The low levels of Be₂Li₃H₂¹⁸⁺ as a piece of the face-centred cubic lattice

Nuclei 1–7, of charges 3, 4, 3, 1, 4, 1, 3, are fixed at (0,0,2), (0,1,1), (0,2,0), (1,1,0), (1,1,2), (2,1,1) and (2,2,2), in units of 0.6/√2. An electron in ℝ³, at distances r₁, …, r₇ from them, has H = −½Δ − 3/r₁ − 4/r₂ − 3/r₃ − 1/r₄ − 4/r₅ − 1/r₆ − 3/r₇ in atomic units. Which levels lie below −18, and in what order?

Bounds are rounded outwards (lower ones down, upper ones up). Gaps come from the printed bounds.

The point group Cs makes the sites within {2,5}, {3,7} and {4,6} equivalent. Its 2 symmetry sectors are named here by a function that belongs to each, about the centroid, (s) being the invariant one. The second level of (s) is called 2(s). One s orbital on each of the 7 sites spans 4×(s) and 3×(x+z), and the 21 p orbitals span 11×(s) and 10×(x+z).

The table gives the distances Rᵢⱼ and, from their unrounded values, the potential of the other charges Zⱼ and ⟨H⟩ (rounded up) in each nucleus's own 1s orbital.
site | to 1 | to 2 | to 3 | to 4 | to 5 | to 6 | to 7 | Σ Zⱼ/Rᵢⱼ | 1s energy
1 | 0 | 0.6 | 1.2 | 1.04 | 0.6 | 1.04 | 1.2 | 20.3 | −23.7
2 | 0.6 | 0 | 0.6 | 0.6 | 0.6 | 0.849 | 1.04 | 22.4 | −29.8
3 | 1.2 | 0.6 | 0 | 0.6 | 1.04 | 1.04 | 1.2 | 18.1 | −21.9
4 | 1.04 | 0.6 | 0.6 | 0 | 0.849 | 0.6 | 1.04 | 23.8 | −14.8

By Birman–Schwinger, the levels below −(6)²/2 are as many as the eigenvalues above 6 of Σ ZᵢPᵢₙ/n, where Zᵢ is site i's charge and Pᵢₙ projects on its shell n of Sturmians (hydrogen orbitals with exponent 6) in the inner product of −½Δ + 18. Past shell N, replacing 1/n by 0 can only lower that count, and by 1/(N+1) only raise it. The larger count is finite once 19/(N+1) < 6, from N = 3 on. Interval arithmetic gives these numbers of levels in each sector, and of states in all:
N | (s) | (x+z) | states | time
2 | ≥1 | ≥0 | ≥1 | 7 ms
3 | 1–7 | 1–4 | 2–11 | 30 ms
4 | 3–5 | 1–2 | 4–7 | 30 ms
6 | 4 | 2 | 6 | 0.1 s
So exactly 6 states, not counting spin, lie below −18.

Moving the exponent from 6 until a count changes encloses each level E.
level | N=4 (0.2 s) | N=6 (0.5 s) | N=9 (5.1 s) | functions | last gap/(−E)
1(s) | [−33.3, −29.8] | [−32.57, −31.89] | [−32.41, −32.19] | 1020 | 0.7%
2(s) | [−24.8, −20.0] | [−23.81, −23.10] | [−23.66, −23.50] | 1020 | 0.7%
3(s) | [−21.8, −18.1] | [−20.38, −20.05] | [−20.305, −20.253] | 1020 | 0.3%
4(s) | [−20.7, −14.4] | [−19.8, −18.2] | [−19.42, −19.07] | 1020 | 2%
1(x+z) | [−28.4, −22.3] | [−27.2, −25.9] | [−26.84, −26.51] | 975 | 1%
2(x+z) | [−21.9, −13.3] | [−19.9, −18.0] | [−19.44, −19.05] | 975 | 2%
Of 8 pairs of levels in different sectors, these columns order 4, 7 and 7. N = 9 proves 1(s) < 1(x+z) < 2(s) < 3(s) < (2(x+z), 4(s), overlapping).

The counts are also what Lehmann's method needs. If (H−λ)(H+18) is negative on the span of m independent trial functions of a sector, the top m of its counted levels lie above λ. With Ritz's upper bounds, even-tempered s, p, d and f Gaussians of that symmetry give
1(s) in [−32.32662, −32.32639], 2(s) in [−23.59971, −23.59928], 3(s) in [−20.2897, −20.2878] and 4(s) in [−19.2931, −19.2909] (563 functions, 35 s);
1(x+z) in [−26.71073, −26.71044] and 2(x+z) in [−19.28854, −19.28772] (501 functions, 29 s).
Taking the better of each pair of bounds, 1(s) < 1(x+z) < 2(s) < 3(s) < 4(s) < 2(x+z).

The first excitation, to 1(x+z), costs between 5.61 and 5.62.

With all lengths times 0.5, N = 9 gives 1(s) in [−52.957, −52.869], 1(x+z) in [−36.77, −36.64], 2(s) in [−34.097, −34.014], 3(s) in [−29.05, −29.03], 4(s) in [−24.117, −24.022] and 2(x+z) in [−21.34, −21.19]. So these levels have the same order at both sizes.